A particle in a polyomino of 18 squares

· A B C D ·
· E F G H I
· J K L M N
O P Q R · ·

A to R are unit squares. Bound the lowest eigenvalue λ of the continuum −∇² in the lettered region, with ψ = 0 on its walls. How much does λ rise when one square is removed?

Bounds, including those on each rise, are rounded outwards (lower ones down, upper ones up). Gaps and rises come from the printed bounds.

Enlarging the region lowers λ, so the enclosing 6×4 box gives λ ≥ π²(1/36 + 1/16) ≥ 0.8910. Rounding it into a disc of the same area 18 also lowers it (Faber–Krahn), so λ ≥ 2.4048²π/18 ≥ 1.009. Along a wall-to-wall chord of length ℓ, the kinetic energy is at least π²/ℓ² per unit probability. Summed over the axis-parallel chords through a point, 1/ℓ² is 1/25 + 1/16 = 41/400 in E, F, G, J, K and L; 1/16 + 1/16 = 1/8 in A, B, C, P, Q and R; 1/25 + 1/9 = 34/225 in H and M; 1/16 + 1/9 = 25/144 in D; 1/25 + 1/4 = 29/100 in I and N; 1/16 + 1 = 17/16 in O. So λ ≥ 41π²/400 ≥ 1.011.

The inscribed 4×3 rectangle ABCDEFGHJKLM gives λ ≤ 25π²/144 ≤ 1.714. A better trial state mixes the normalized ground states of three rectangles, each extended by zero: u₁ on ABCDEFGHJKLM (4×3, level 1.714), u₂ on ABCEFGJKLPQR (3×4, level 1.714) and u₃ on EFGHIJKLMN (5×2, level 2.863). Where they overlap, (∫uᵢuⱼ, ∫∇uᵢ·∇uⱼ) is (0.794, 0.980) for u₁u₂; (0.753, 1.13) for u₁u₃; (0.622, 0.630) for u₂u₃. These are rounded to the safe side, and ψ = 9u₁ + 10u₂ + 2u₃ has ∫ψ² ≥ 379.908 and ∫|∇ψ|² ≤ 563.966, so λ ≤ 1.485.

Hersch's method gives each shared edge its own number p, and adds p∫ψ² over that edge to the energy on one side and −p∫ψ² on the other, which changes nothing in total. Each square then separates into intervals with these Robin coefficients at their ends (∞ at walls), and λ is at least the lowest square's level. The table gives each interval's two coefficients and its ground state, with rounded constants and coordinates measured within the square, and adds up the exact levels, each rounded down.

square | x ends: ground state | y ends: ground state | level ≥
A | (∞, −0.8): sin(0.759x) | (−0.76, ∞): sin(0.828(1−y)) | 0.576 + 0.686 = 1.262
B | (0.8, −0.06): cos(0.742x − 0.82) | (−0.76, ∞): sin(0.828(1−y)) | 0.550 + 0.686 = 1.236
C | (0.06, 0.51): cos(0.708x − 0.084) | (−0.74, ∞): sin(0.861(1−y)) | 0.501 + 0.740 = 1.241
D | (−0.51, ∞): sin(1.15(1−x)) | (−1.03, ∞): sinh(0.301(1−y)) | 1.333 − 0.091 = 1.242
E | (∞, −0.78): sin(0.795x) | (0.01, 0.76): cos(0.783y − 0.013) | 0.631 + 0.613 = 1.244
F | (0.78, −0.03): cos(0.759x − 0.80) | (0.05, 0.76): cos(0.813y − 0.061) | 0.576 + 0.661 = 1.237
G | (0.03, 0.51): cos(0.684x − 0.044) | (0.16, 0.74): cos(0.879y − 0.18) | 0.468 + 0.773 = 1.241
H | (−0.51, 1.61): sin(0.451(1−x) + 0.27) | (0.24, 1.03): cos(1.02y − 0.23) | 0.203 + 1.042 = 1.245
I | (−1.61, ∞): sinh(1.44(1−x)) | (0.48, ∞): sin(1.83(1−y)) | −2.069 + 3.340 = 1.271
J | (∞, −0.73): sin(0.876x) | (0.59, −0.01): cos(0.692y − 0.71) | 0.767 + 0.478 = 1.245
K | (0.73, 0.08): cos(0.823x − 0.73) | (0.81, −0.05): cos(0.755y − 0.82) | 0.676 + 0.569 = 1.245
L | (−0.08, 0.88): cos(0.756x + 0.11) | (1.3, −0.16): sin(0.816y + 0.56) | 0.571 + 0.666 = 1.237
M | (−0.88, 1.05): sinh(0.846(1−x) + 1.1) | (∞, −0.24): sin(1.40y) | −0.716 + 1.963 = 1.247
N | (−1.05, ∞): sinh(0.389(1−x)) | (∞, −0.48): sin(1.19y) | −0.152 + 1.407 = 1.255
O | (∞, −2.95): sinh(2.93x) | (∞, ∞): sin(πy) | −8.605 + 9.869 = 1.264
P | (2.95, −0.69): sin(0.357x + 0.12) | (∞, −0.59): sin(1.06y) | 0.127 + 1.133 = 1.260
Q | (0.69, 0.12): cos(0.834x − 0.69) | (∞, −0.81): sin(0.741y) | 0.695 + 0.548 = 1.243
R | (−0.12, ∞): sin(1.49(1−x)) | (∞, −1.3): sinh(0.978y) | 2.221 − 0.956 = 1.265

Hence λ ≥ 1.236, set by B. Subdividing tightens this. Each row below uses the optimal p on its grid for the lower bound, and Rayleigh–Ritz with piecewise biquadratic functions for the upper one. Graded parts grow as 1:3:5:… from both ends.

parts per side | numbers p | functions | lower | upper | gap/upper | time
1 | 26 | 53 | 1.242 | 1.294 | 4.0% | 9 ms
2 equal | 124 | 249 | 1.262 | 1.288 | 2.0% | 30 ms
4 equal | 536 | 1073 | 1.273 | 1.286 | 1.0% | 60 ms
8 equal | 2224 | 4449 | 1.2795 | 1.2848 | 0.41% | 0.2 s
8 graded | 2224 | 4449 | 1.2815 | 1.2843 | 0.22% | 0.2 s
16 graded | 9056 | 18113 | 1.28342 | 1.28421 | 0.062% | 1.4 s

The certificate's 1.236 closes 82% of the gap between the chords' 1.011 and the upper bound 1.28421.

Removing a square can only raise λ. The same method encloses the new level, here for seven of the squares, favouring the well-occupied ones, beside the (uncertified) probability that each held before. Rises are measured from [1.28342, 1.28421].

removed | probability | lower | upper | rise
C | 4.5% | 1.696 | 1.701 | 32% to 33%
E | 4.0% | 1.637 | 1.642 | 27% to 28%
F | 18% | 2.475 | 2.484 | 92% to 94%
G | 18% | 2.468 | 2.474 | 92% to 93%
K | 16% | 2.196 | 2.203 | 71% to 72%
L | 13% | 2.356 | 2.362 | 83% to 85%
M | 3.2% | 1.567 | 1.570 | 22% to 23%